Relaxation rate of a facilitated spin chain

In equilibrium the sites of an infinite chain independently hold 0 or 1, with probabilities 1/4 and 3/4. Site i is redrawn at rate 1 if at least one of the sets {i − 2, i + 1} and {i + 1, i + 2} holds only 1's, and is frozen otherwise. Bound the generator's gap Δ.

All bounds are rounded outwards (lower ones down, upper ones up). The percentage width comes from the printed bounds, as does the percentage after “at least”, which is rounded down.

Minus the generator is H = Σhᵢ, where hᵢ = g(1 − average over site i), and the rate g depends on the context, which is written with a dot for that site. A site with 11 on its right is always mobile, so that string can spread to free any site, and only constants are invariant.

On 2 free sites (in parentheses) between fixed ones, the nonzero blocks of H are
00(00,01,10,11)11 (and 5 more with this spectrum): [[3,−3,0,0], [−1,4,0,−3], [0,0,3,−3], [0,−1,−1,2]]/4, eigenvalues 0, 1/2, 1, 3/2
00(01,11)10 (and 5 more with this spectrum): [[3,−3], [−1,1]]/4, eigenvalues 0, 1

On 3 free sites, the slowest blocks of H are
00(000,001,010,011,100,101,110,111)11 (and 1 more with this spectrum): [[3,−3,0,0,0,0,0,0], [−1,4,0,−3,0,0,0,0], [0,0,3,−3,0,0,0,0], [0,−1,−1,5,0,0,0,−3], [0,0,0,0,3,−3,0,0], [0,0,0,0,−1,4,0,−3], [0,0,0,0,0,0,3,−3], [0,0,0,−1,0,−1,−1,3]]/4, characteristic polynomial x(2x − 1)(x − 1)(2x − 3)(8x² − 12x + 3)(8x² − 20x + 9), eigenvalues 0, (3 − √3)/4, 1/2, (5 − √7)/4, 1, …
10(000,001,010,011,100,101,110,111)11 (and 1 more with this spectrum): [[3,−3,0,0,0,0,0,0], [−1,4,0,−3,0,0,0,0], [0,0,6,−3,0,0,−3,0], [0,−1,−1,5,0,0,0,−3], [0,0,0,0,3,−3,0,0], [0,0,0,0,−1,4,0,−3], [0,0,−1,0,0,0,4,−3], [0,0,0,−1,0,−1,−1,3]]/4, characteristic polynomial x(2x − 1)(x − 1)²(2x − 3)²(4x² − 10x + 3), eigenvalues 0, (5 − √13)/4, 1/2, 1 (×2), 3/2 (×2), …

Upper bounds. A test function Σₓe^(ikx)uₓ gives Δ ≤ f/S, its Dirichlet form over its variance, per site. Below, [w] is 1 where the string w occurs and 0 elsewhere. For u = [000000] at k = 0, f sums probability × rate × |change|² over one direction of each move that contributes: 00000(1→0)11 27/65536 × 1/4 × 1. S is the Fourier sum of the covariances at all distances, and both come from unrounded values. The best few distinct bounds from each length of string, with k the best multiple of π/2 or π/3 for each u:
u | mean | covariance at distance 0, 1, … | k | S | f | Δ ≤
[0] | 1/4 | 3/16 | 0 | 3/16 | 135/1024 | 45/64
[00] | 1/16 | 15/256, 3/256 | 0 | 21/256 | 135/4096 | 45/112
[10] | 3/16 | 39/256, −9/256 | π | 57/256 | 405/4096 | 135/304
[000] | 1/64 | 63/4096, 15/4096, 3/4096 | 0 | 99/4096 | 27/4096 | 3/11
[100] | 3/64 | 183/4096, −9/4096, −9/4096 | π/2 | 201/4096 | 27/1024 | 36/67
[0000] | 1/256 | 255/65536, 63/65536, 15/65536, 3/65536 | 0 | 417/65536 | 27/16384 | 36/139
[00000] | 1/1024 | 0.000976, 0.000243, 0.0000601, 0.0000143, … | 0 | 1695/1048576 | 27/65536 | 144/565
[000000] | 1/4096 | 0.000244, 0.0000610, 0.0000152, 3.76×10⁻⁶, … | 0 | 6813/16777216 | 27/262144 | 192/757
Optimizing u on 2, 3, 7, 9 sites (2, 4, 64, 256 parameters, 0.3 s) gives Δ ≤ 0.398, 0.254, 0.141, 0.126 at k = 0.

Lower bounds. Let εₘ be the least nonzero level of m consecutive terms with the worst fixed boundary. Terms more than 2 apart commute, so their products are ≥ 0, and ‖h‖ ≤ 1. Squaring the block and adding its translates, as Knabe did, then gives Δ ≥ (mεₘ − 2²)/(m − 2), which no length below makes positive. More flexibly, a semidefinite program makes Σᵢⱼhᵢhⱼ/(m − |i − j|) − γΣhᵢ/m + Y⊗1 − 1⊗Y ≥ 0 on the block, where Y acts on the excited states of m − 1 terms, within each class of strings that they connect. Over all translates Y cancels and only distant products are missing, so H² ≥ γH and Δ ≥ γ.
m | largest matrix | εₘ ≥ | that boundary | unknowns in Y | γ | seconds
3 | 8 | 0.3169 | 00…11 | 42 | fails (≈ −0.13) | 0.03
4 | 16 | 0.2304 | 00…11 | 216 | 0.00421 | 0.2
5 | 32 | 0.1911 | 00…11 | 970 | 0.0774 | 0.8
6 | 64 | 0.1653 | 00…11 | 4142 | 0.0858 | 18
7 | 128 | 0.1494 | 00…11 | – | not run | 0.1
8 | 256 | 0.1382 | 00…11 | – | not run | 0.4

What mattered at m = 5. Each version of that inequality is limited by a worst block state (uncertified), whose products at distance 0, 1, … add up to about the best γ, in units of its energy. With Y = 0 it has 24, 18, 33, 13, 12% of its energy on successive terms, whereas Y forces equal shares.
version | % of its energy in the leading contexts | products by distance | γ
Y = 0 | 00·11: 49, 01·11: 40, 10·11: 7, 11·11: 4, the rest: <1 | 1.000, −0.422, −0.766, 0.046, 0.010 | none
no products beyond distance 2 | 01·11: 31, 11·10: 25, 00·11: 21, 11·11: 9, the rest: 14 | 1.000, −0.395, −0.659 | none
full | 00·11: 47, 01·11: 34, 10·11: 11, 11·11: 5, the rest: 3 | 1.0000, −0.4910, −0.4785, 0.0331, 0.0138 | 0.0774

So 0.0858 ≤ Δ ≤ 0.126, a width of 32% of the upper bound. The level ε₈ exceeds Δ by at least 9.6%.